Young-diagram inequalities for the SU(5) asymmetric sawtooth chain

For each n ∈ ℤ, the sites aₙ and bₙ have five states (colours), P swaps two sites, and

H = Σₙ [4 P(aₙ, bₙ) + 3 P(bₙ, aₙ₊₁) + 2 P(aₙ, aₙ₊₁)].

Bound the ground-state energy per cell, e, in exact rationals.

Bounds and percentage ranges are rounded outwards (lower ends down, upper ends up), but values after ≈ are rounded to the nearest. The gap and percentages come from the printed bounds.

Averaged over n, let x = ⟨P(aₙ, bₙ)⟩, y = ⟨P(bₙ, aₙ₊₁)⟩ and z = ⟨P(aₙ, aₙ₊₁)⟩, so that e = 4x + 3y + 2z. A block here is two groups of sites, with one coupling inside each and one between them. The sum P(A) of all swaps in a group equals Σ(column − row) over the boxes of its Young diagram, which has at most five rows and is written by row lengths. The swaps across are P(A; B) = P(A ∪ B) − P(A) − P(B), and α⊗β → γ gives the diagrams of A, B and A ∪ B. A block's lowest level is a linear inequality on the means, and a linear program combines these.

Single bonds give x ≥ −1, y ≥ −1 and z ≥ −1, so e ≥ −4 − 3 − 2 = −9. Such blocks of three, four, five or six gain nothing in x, y and z alone.

Bring in the uncoupled p = ⟨P(aₙ, bₙ₊₁)⟩, which must cancel in the end:
- 2P(a₁, a₂; b₁) − P(a₁, a₂) is least for [11]⊗[1] → [111], at 2(−3 + 1) − (−1) = −3, tied with [2]⊗[1] → [21], so 2x + 2y − z ≥ −3.
- P(a₁, b₁, b₂, a₃, b₃; a₂) is least for [2111]⊗[1] → [21111], at −9 + 5 = −4, so x + y + 2z + p ≥ −4.
- 2P(a₁, b₂; a₂) − P(a₁, b₂) is least for [11]⊗[1] → [111], at 2(−3 + 1) − (−1) = −3, tied with [2]⊗[1] → [21], so 2x + 2z − p ≥ −3.
Then e = (10/11)(2x + 2y − z) + (8/11)(x + y + 2z + p) + (8/11)(2x + 2z − p) + (5/11)y ≥ −30/11 − 32/11 − 24/11 − 5/11 = −91/11 ≈ −8.2727. An optimal point is x = −10/11, y = −1, z = −9/11, p = −5/11.

Bring in the uncoupled q = ⟨P(bₙ, bₙ₊₁)⟩, r = ⟨P(aₙ, aₙ₊₂)⟩ and t = ⟨P(bₙ, bₙ₊₂)⟩, which must cancel in the end:
- P(a₁, b₁, a₃, b₃; a₂, b₂) − P(a₂, b₂) is least for [1111]⊗[2] → [21111], at (−9 + 6 − 1) − 1 = −5, tied with [211]⊗[11] → [21111], [211]⊗[2] → [2211] and [22]⊗[2] → [222], so −x + 2y + 2z + 2p + 2q ≥ −5.
- P(a₁, b₂, b₃; b₁, a₂, a₃) is least for [111]⊗[21] → [21111], at −9 + 3 − 0 = −6, tied with [21]⊗[111] → [21111], so 3x + y + z + p + q + r + t ≥ −6.
- P(b₁, b₂, a₃, a₄; a₂, b₃) − P(a₂, b₃) is least for [1111]⊗[2] → [21111], at (−9 + 6 − 1) − 1 = −5, tied with [211]⊗[11] → [21111], [211]⊗[2] → [2211] and [22]⊗[2] → [222], so 2x + 2y + z − p + q + r + t ≥ −5.
- 3P(a₁, b₂, a₃; a₂) − P(a₁, b₂, a₃) is least for [111]⊗[1] → [1111], at 3(−6 + 3) − (−3) = −6, tied with [21]⊗[1] → [211] and [3]⊗[1] → [31], so 3x − y + 6z − p − r ≥ −6.
- 2P(b₁, b₂; a₂) − P(b₁, b₂) is least for [11]⊗[1] → [111], at 2(−3 + 1) − (−1) = −3, tied with [2]⊗[1] → [21], so 2x + 2y − q ≥ −3.
- 2P(b₁, b₃; b₂) − P(b₁, b₃) is least for [11]⊗[1] → [111], at 2(−3 + 1) − (−1) = −3, tied with [2]⊗[1] → [21], so 4q − t ≥ −3.
Then e = (31/241)(−x + 2y + 2z + 2p + 2q) + (35/241)(3x + y + z + p + q + r + t) + (17/241)(2x + 2y + z − p + q + r + t) + (52/241)(3x − y + 6z − p − r) + (322/241)(2x + 2y − q) + (28/241)(2x + 2z − p) + (52/241)(4q − t) ≥ −155/241 − 210/241 − 85/241 − 312/241 − 966/241 − 84/241 − 156/241 = −1968/241 ≈ −8.1660. An optimal point is x = −227/241, y = −224/241, z = −194/241, p = −119/241, q = −179/241, r = −56/241, t = 7/241.

All two-group blocks of up to six among seven consecutive sites (ordered a₁, b₁, a₂, …), with 12 unknowns, give e ≥ −8.1484 from 9 inequalities, a separate certificate that is not printed. The uncoupled p, q, r and t were picked with hindsight, by trying subsets of the means in this program's certificate.

From above, take products of antisymmetrized blocks. A swap is −1 inside one, and between blocks its mean is the chance of equal colours. Periods of 1, 2, 3, 4 and 5 cells were searched.
- Single sites, repeated every two cells: give colour 1 to a₁, colour 2 to b₁, b₂ and colour 3 to a₂. Then x = 0, y = 0 and z = 0, so e ≤ 0.
- Pairs, repeated every two cells: antisymmetrize a₁b₁ in colours {1, 2} and a₂b₂ in colours {3, 4}. Then x = −1, y = 0 and z = 0, so e ≤ −4.
- Up to five sites, repeated every five cells: antisymmetrize a₁b₁a₂b₂a₃ in a singlet and b₃a₄b₄a₅b₅ in a singlet. Then x = (−4×1 + 1/5)/5 = −19/25, y = (−4×1 + 1/5)/5 = −19/25 and z = (−3×1 + 2×1/5)/5 = −13/25, so e ≤ −159/25 = −6.36.

Numerically, weighted clusters of 7 sites certify e ≥ −7.844 (0.3 s), and a matrix-product state of bond dimension 32 certifies e ≤ −7.248 (10 s). The gap between the rational bounds −8.1484 (from all two-group blocks) and −159/25 is 1.79, about 20% of the best upper bound's depth below the infinite-temperature energy of 1.8. By the numerical bounds, the rational lower bound's own error is 17 to 51% of that gap.

The matrix-product state has x = −0.906, y = −0.829, z = −0.569, p = −0.189, q = −0.508, r = 0.149 and t = 0.218 (uncertified).